Projector identities for a valence-bond solid on a graph of five sites and five bonds

H is a sum over bonds i–j of polynomials in x = Sᵢ·Sⱼ (ħ = 1). Enclose its lowest eigenvalue E₀ for
  (a) spins 1, 1, 3/2, 1, 1/2, with x² + 2x on 1–2; 2x² + 9x on 1–3, 2–3; 2x² + 6x on 3–4; x on 4–5
  (b) spins 1, 1, 3/2, 1, 1/2, with x² + 3x on 1–2; 2x² + 7x on 1–3, 2–3; 2x² + 9x on 3–4; x on 4–5
  (c) spins 1, 1, 3/2, 1, 1/2, with x² + 5x on 1–2; 2x² + 7x on 1–3, 2–3; 2x² + 8x on 3–4; x on 4–5

Bounds are rounded outwards (lower ones down, upper ones up). Percentages come from the rounded numbers as printed.

(a) On a bond of total spin S, x = [S(S+1) − sᵢ(sᵢ+1) − sⱼ(sⱼ+1)]/2, which gives each term's whole spectrum:
bonds | S | x | term
1–2 | 0, 1, 2 | −2, −1, 1 | 0, −1, 3
1–3, 2–3 | 1/2, 3/2, 5/2 | −5/2, −1, 3/2 | −10, −7, 18
3–4 | 1/2, 3/2, 5/2 | −5/2, −1, 3/2 | −5/2, −4, 27/2
4–5 | 1/2, 3/2 | −1, 1/2 | −1, 1/2
The least values give E₀ ≥ −1 + 2·(−10) − 4 − 1 = −26.

Following Affleck, Kennedy, Lieb and Tasaki, split each spin s into 2s spins ½, put m singlets on each bond, and symmetrize each site. A bond then has S ≤ sᵢ + sⱼ − m. Expanding this state in coherent states shows that its ⟨x⟩ is (sᵢ + 1)(sⱼ + 1) times the mean of Ωᵢ·Ωⱼ for unit vectors with the weight Π(1 − Ωᵢ·Ωⱼ)ᵐ. On a bond in no loop, that mean is −m/(m + 2). On a loop of L single bonds it is (u + uᴸ⁻¹)/(1 + 3uᴸ), with u = −1/3. In the valence-bond state,
  1–2: m = 1 and S ≤ 1, so (x + 2)(x + 1) = x² + 3x + 2 vanishes and the term is −2 − x, with ⟨x⟩ = 2·2·(−1/4) = −1
  1–3, 2–3: m = 1 and S ≤ 3/2, so (2x + 5)(x + 1) = 2x² + 7x + 5 vanishes and the term is −5 + 2x, with ⟨x⟩ = 2·(5/2)·(−1/4) = −5/4
  3–4: m = 1 and S ≤ 3/2, so (2x + 5)(x + 1) = 2x² + 7x + 5 vanishes and the term is −5 − x, with ⟨x⟩ = 2·(5/2)·(−1/3) = −5/3
  4–5: m = 1 and S ≤ 1/2, so x = −1 and the term is −1
This gives ⟨H⟩ = −1 + 2·(−15/2) − 10/3 − 1 = −61/3 ≤ −20.3333.

Hence −26 ≤ E₀ ≤ −20.3333, a gap of 25% of the combined range of the leftover multiples of x (23). Numerically (uncertified) E₀ ≈ −20.3578, so the lower bound has over 99% of the slack.

(b) The spectra are
bonds | S | x | term
1–2 | 0, 1, 2 | −2, −1, 1 | −2, −2, 4
1–3, 2–3 | 1/2, 3/2, 5/2 | −5/2, −1, 3/2 | −5, −5, 15
3–4 | 1/2, 3/2, 5/2 | −5/2, −1, 3/2 | −10, −7, 18
4–5 | 1/2, 3/2 | −1, 1/2 | −1, 1/2
The least values give E₀ ≥ −2 + 2·(−5) − 10 − 1 = −23.

In the valence-bond state,
  1–2: m = 1 and S ≤ 1, so (x + 2)(x + 1) = x² + 3x + 2 vanishes and the term is −2
  1–3, 2–3: m = 1 and S ≤ 3/2, so (2x + 5)(x + 1) = 2x² + 7x + 5 vanishes and the term is −5
  3–4: m = 1 and S ≤ 3/2, so (2x + 5)(x + 1) = 2x² + 7x + 5 vanishes and the term is −5 + 2x, with ⟨x⟩ = 2·(5/2)·(−1/3) = −5/3
  4–5: m = 1 and S ≤ 1/2, so x = −1 and the term is −1
This gives ⟨H⟩ = −2 + 2·(−5) − 25/3 − 1 = −64/3 ≤ −21.3333.

Hence −23 ≤ E₀ ≤ −21.3333, a gap of 21% of the combined range of the leftover multiples of x (8). Numerically E₀ ≈ −21.4486, so the lower bound has 93% of the slack.

(c) The spectra are
bonds | S | x | term
1–2 | 0, 1, 2 | −2, −1, 1 | −6, −4, 6
1–3, 2–3 | 1/2, 3/2, 5/2 | −5/2, −1, 3/2 | −5, −5, 15
3–4 | 1/2, 3/2, 5/2 | −5/2, −1, 3/2 | −15/2, −6, 33/2
4–5 | 1/2, 3/2 | −1, 1/2 | −1, 1/2
The least values give E₀ ≥ −6 + 2·(−5) − 15/2 − 1 = −49/2 = −24.5.

In the valence-bond state,
  1–2: m = 1 and S ≤ 1, so (x + 2)(x + 1) = x² + 3x + 2 vanishes and the term is −2 + 2x, with ⟨x⟩ = 2·2·(−1/4) = −1
  1–3, 2–3: m = 1 and S ≤ 3/2, so (2x + 5)(x + 1) = 2x² + 7x + 5 vanishes and the term is −5
  3–4: m = 1 and S ≤ 3/2, so (2x + 5)(x + 1) = 2x² + 7x + 5 vanishes and the term is −5 + x, with ⟨x⟩ = 2·(5/2)·(−1/3) = −5/3
  4–5: m = 1 and S ≤ 1/2, so x = −1 and the term is −1
This gives ⟨H⟩ = −4 + 2·(−5) − 20/3 − 1 = −65/3 ≤ −21.6666.

Hence −24.5 ≤ E₀ ≤ −21.6666, a gap of 28% of the combined range of the leftover multiples of x (10). Numerically E₀ ≈ −21.6954, so the lower bound has 99% of the slack.